Quantum Max Cut on a graph with 7 vertices and 9 edges

On 7 qubits, hᵢⱼ = (1 − SWAPᵢⱼ)/2 projects on a singlet. Bound the top eigenvalue λ of Σ hᵢⱼ over the 9 edges 1–2, 1–3, 2–3, 2–7, 3–4, 4–5, 5–6, 5–7, 6–7.

Bounds are rounded outwards (lower ones down, upper ones up). Percentages come from the printed bounds, and the share of λ that the matching achieves is rounded down.

Any state's score bounds λ from below. A maximum cut, {1,4,6,7} | {2,3,5}, misses 2–3, 6–7, and scores 7/2 as a product state. Singlets on the matching 2–7, 3–4, 5–6 leave 1/4 on the other edges, and score 3 + 6/4 = 4.5.

From above, a star of d edges has Σh ≤ (d+1)/2, so the positive parts of 2⟨h⟩ − 1 form a fractional matching. Its dual, yᵢ + yⱼ ≥ 1 with y = 1/2 on every vertex, gives λ ≤ (9 + 3.5)/2 = 6.25.

Squares of Hermitian operators are nonnegative, and expand by h² = h and {hᵢⱼ, hᵢₖ} = (hᵢⱼ + hᵢₖ − hⱼₖ)/2. Images are under (1 6)(2 7)(3 5).
  (3 − 2(h₃₄ + h₄₅))² = 9 − 6(h₃₄ + h₄₅) − 2h₃₅, weight 1
  (3 − 2(h₁₂ + h₁₃ + h₂₃))² = 9 − 6(h₁₂ + h₁₃ + h₂₃), weight 1, 2 images
The weighted sum is ≥ 0, with constant 9 + 2×9 = 27. Dropping non-edges, each coefficient of −h should reach 6:
  1–2, 6–7: 6
  1–3, 5–6: 6
  2–3, 5–7: 6
  2–7: 0, short by 6
  3–4, 4–5: 6
Since h ≤ 1, λ ≤ (27 + 6)/6 = 5.5.

Diagonalization certifies 5.07341 ≤ λ ≤ 5.07342. Measured from the lower end, the stars are 23% off and these squares 8.4%. At level k of a hierarchy, a semidefinite program finds the best sum of squares of degree-k polynomials in Paulis or swaps:
  Pauli level 1 (12 moments): λ ≤ 6.6804, 32% off
  swap level 1 (69 moments): λ ≤ 5.2074, 2.6% off
  Pauli level 2 (69 moments): λ ≤ 5.1243, 1.0% off
  swap level 2 (125 moments, 1 s): λ ≤ 5.07342, <0.001% off

Uncertified ⟨h⟩ at swap level 1 (in brackets, the top eigenstate), for one edge of each symmetry class: 0.47 (0.38) on 1–2, 0.67 (0.70) on 1–3, 0.33 (0.32) on 2–3, 0.86 (0.89) on 2–7, 0.71 (0.69) on 3–4. The relaxation puts 7.561 on the 21 pairs within {1…7}, where a total spin ≥ 1/2 allows (7 − 1)(7 + 3)/8 = 7.5. That constraint alone gives 5.2011, closing 5% of the gap.

Total spin 7/2 scores 0. For each lower total spin S, the top eigenvalue, and its bound from swap level 1 with ⟨hS²⟩ = S(S+1)⟨h⟩ imposed:
  S = 5/2, irrep [6,1], dimension 7 − 1 = 6: x/2 ≈ 2.338, where x³ − 9x² + 23x − 13 = 0; bound 2.393
  S = 3/2, irrep [5,2], dimension 21 − 7 = 14: 4.172; bound 4.276
  S = 1/2, irrep [4,3], dimension 35 − 21 = 14: 5.073; bound 5.189
Only S = 1/2 has a bound reaching λ.

By the printed squares alone, the matching achieves 4.5/5.5 ≥ 81.8% of λ.